Freezing one spin at a time: a lower bound for a 12-site piece of the triangular lattice in the attractive Hubbard model

The sites, with one orbital each, lie on a triangular grid:

   1
 2   3   4   5   6   7
       8       9  10
        11  12

The 17 nearest-neighbour bonds are 1–2–…–7, 9–10, 11–12, 1–3, 3–8, 4–8, 5–9, 6–9, 6–10, 7–10, 8–11 and 9–12. The Hamiltonian is H = −t Σ hᵢⱼ + U Σ nᵢ↑nᵢ↓, where hᵢⱼ = Σσ (c†ᵢσ cⱼσ + h.c.) hops along a bond. Here t = 1 and U = −4, so energies are in units of t.

We bound E₀, the lowest energy of this finite lattice model with 12 electrons, from below using only 12×12 matrices.

Bounds are rounded outwards (lower ones down, upper ones up), unless marked “about”. Gaps and percentages come from the printed numbers.

The one-electron levels are −3.123, −2.619, −1.474, −1.033, −0.714, 0.467, 0.741, 1, 1.201, 1.609, 1.806 and 2.139, so 12 free electrons close a shell below a gap of 0.274. Minimizing the one-body part and the interaction separately gives about −40.99. From above, the best determinant found gives −30.778 and a Lanczos vector of spin 0 over 853,776 determinants gives E₀ ≤ −32.635, a correlation energy of 1.857.

Every multiplet has a state with six electrons of each spin. Write H = H↑ + H↓, where H↑ has the up spins' one-body terms and half of the interaction. The down electrons don't move in H↑ (a Falicov–Kimball model), so its minimum is found by freezing them on six sites, lowering those by 2, and filling the lowest six levels. H↓ has the same minimum. There are 924 patterns, in 672 symmetry classes, and all were bounded in interval arithmetic in 0.03 s. These are the lowest eight and the highest two. A bond is cut if just one of its ends holds a frozen electron.

frozen on | equivalent patterns | bonds cut | moving electrons there | energy ≥
{1, 5, 7, 8, 10, 12} | 2 | 13 | 4.79 | −16.6972
{1, 5, 7, 8, 9, 11} | 2 | 12 | 4.73 | −16.6792
{1, 4, 5, 7, 9, 11} | 2 | 12 | 4.73 | −16.6505
{1, 3, 5, 7, 9, 11} | 2 | 13 | 4.74 | −16.6445
{1, 4, 5, 10, 11, 12} | 2 | 11 | 4.74 | −16.6352
{1, 4, 7, 8, 9, 12} | 2 | 12 | 4.77 | −16.6324
{1, 5, 7, 8, 9, 12} | 2 | 12 | 4.75 | −16.6246
{1, 4, 5, 7, 11, 12} | 2 | 10 | 4.69 | −16.6080
{1, 2, 6, 7, 9, 10} | 1 | 5 | 4.25 | −15.3327
{1, 2, 3, 6, 7, 10} | 1 | 5 | 3.94 | −15.2198

With {1, 5, 7, 8, 10, 12} frozen, the filled levels are −4.243, −3.592, −2.828, −2.486, −2.388 and −1.161, and the next is −0.136. No pattern cuts more than its 13 bonds. Before rounding, the filled levels add up to the table's first energy, so E₀ ≥ 2×(−16.6972) = −33.3944. That closes 91% of the distance from −40.99 to the upper bound and leaves 41% of the correlation energy.

Nothing yet makes the frozen and the moving electrons share one density, as the two spins do at Sᶻ = 0 in any multiplet. Adding Σ wᵢ(nᵢ↑ − nᵢ↓) to H↑ and subtracting it from H↓ leaves H unchanged, and keeps the halves mirror images. A moving electron now pays wᵢ and a frozen one −wᵢ. The table gives mean densities per spin and site for the pattern above, each rounded on its own, and tuned values of w, with w₁ = 0.

equivalent sites | frozen | moving | trial state | w
1, 2 | 1/2 | 0.43 | 0.42 | 0
3 | 0 | 0.23 | 0.37 | 0.19
4 | 0 | 0.20 | 0.50 | 0.1
5 | 1 | 0.77 | 0.67 | −0.12
6 | 0 | 0.19 | 0.31 | 0.22
7 | 1 | 0.94 | 0.61 | −0.33
8 | 1 | 0.73 | 0.49 | 0.13
9 | 0 | 0.26 | 0.49 | 0.04
10 | 1 | 0.82 | 0.42 | −0.02
11 | 0 | 0.18 | 0.67 | 0.08
12 | 1 | 0.82 | 0.62 | −0.04

lowest patterns now | bonds cut | filled levels' sum ≥ | Σw over the pattern | energy ≥
{1, 3, 5, 7, 9, 11} | 13 | −16.6981 | −0.14 | −16.5581
{3, 5, 7, 8, 10, 12} | 13 | −16.7480 | −0.19 | −16.5580
{1, 4, 7, 8, 9, 12} | 12 | −16.6577 | −0.1 | −16.5577
{1, 5, 7, 8, 9, 11} | 12 | −16.7576 | −0.2 | −16.5576
{1, 4, 6, 9, 10, 11} | 12 | −16.1362 | 0.42 | −16.5562
{1, 4, 5, 10, 11, 12} | 11 | −16.5557 | 0 | −16.5557

So E₀ ≥ 2×(−16.5581) = −33.1162, and the gap shrinks by 37%, to 26% of the correlation energy. For other U and electron numbers N the same steps give:

U | N | a lowest pattern at w = 0 | bonds cut | E₀ ≥ | with tuned w | E₀ ≤ (determinant)
0.5 | 12 | {1, 2, 3, 4, 6, 12} | 9 | −15.723 | −15.547 | −15.457
2 | 12 | {1, 3, 4, 6, 10, 12} | 12 | −12.449 | −12.063 | −10.882
4 | 12 | {1, 3, 4, 6, 9, 11} | 13 | −9.395 | −8.998 | −6.283
8 | 12 | {1, 3, 4, 6, 9, 11} | 13 | −5.988 | −5.678 | −3.222
16 | 12 | {1, 3, 4, 6, 9, 11} | 13 | −3.260 | −3.133 | −1.622
−4 | 6 | {3, 6, 11} | 10 | −20.325 | −19.896 | −18.334
−4 | 8 | {3, 5, 10, 11} | 12 | −25.254 | −25.135 | −22.873
−4 | 10 | {1, 5, 8, 10, 12} | 13 | −30.018 | −29.765 | −27.272
−4 | 14 | {1, 4, 5, 7, 10, 11, 12} | 11 | −36.623 | −36.257 | −34.217
−4 | 16 | {1, 2, 4, 5, 7, 10, 11, 12} | 11 | −39.749 | −39.175 | −37.582
−4 | 18 | {1, 2, 4, 5, 7, 8, 10, 11, 12} | 10 | −42.307 | −41.683 | −40.548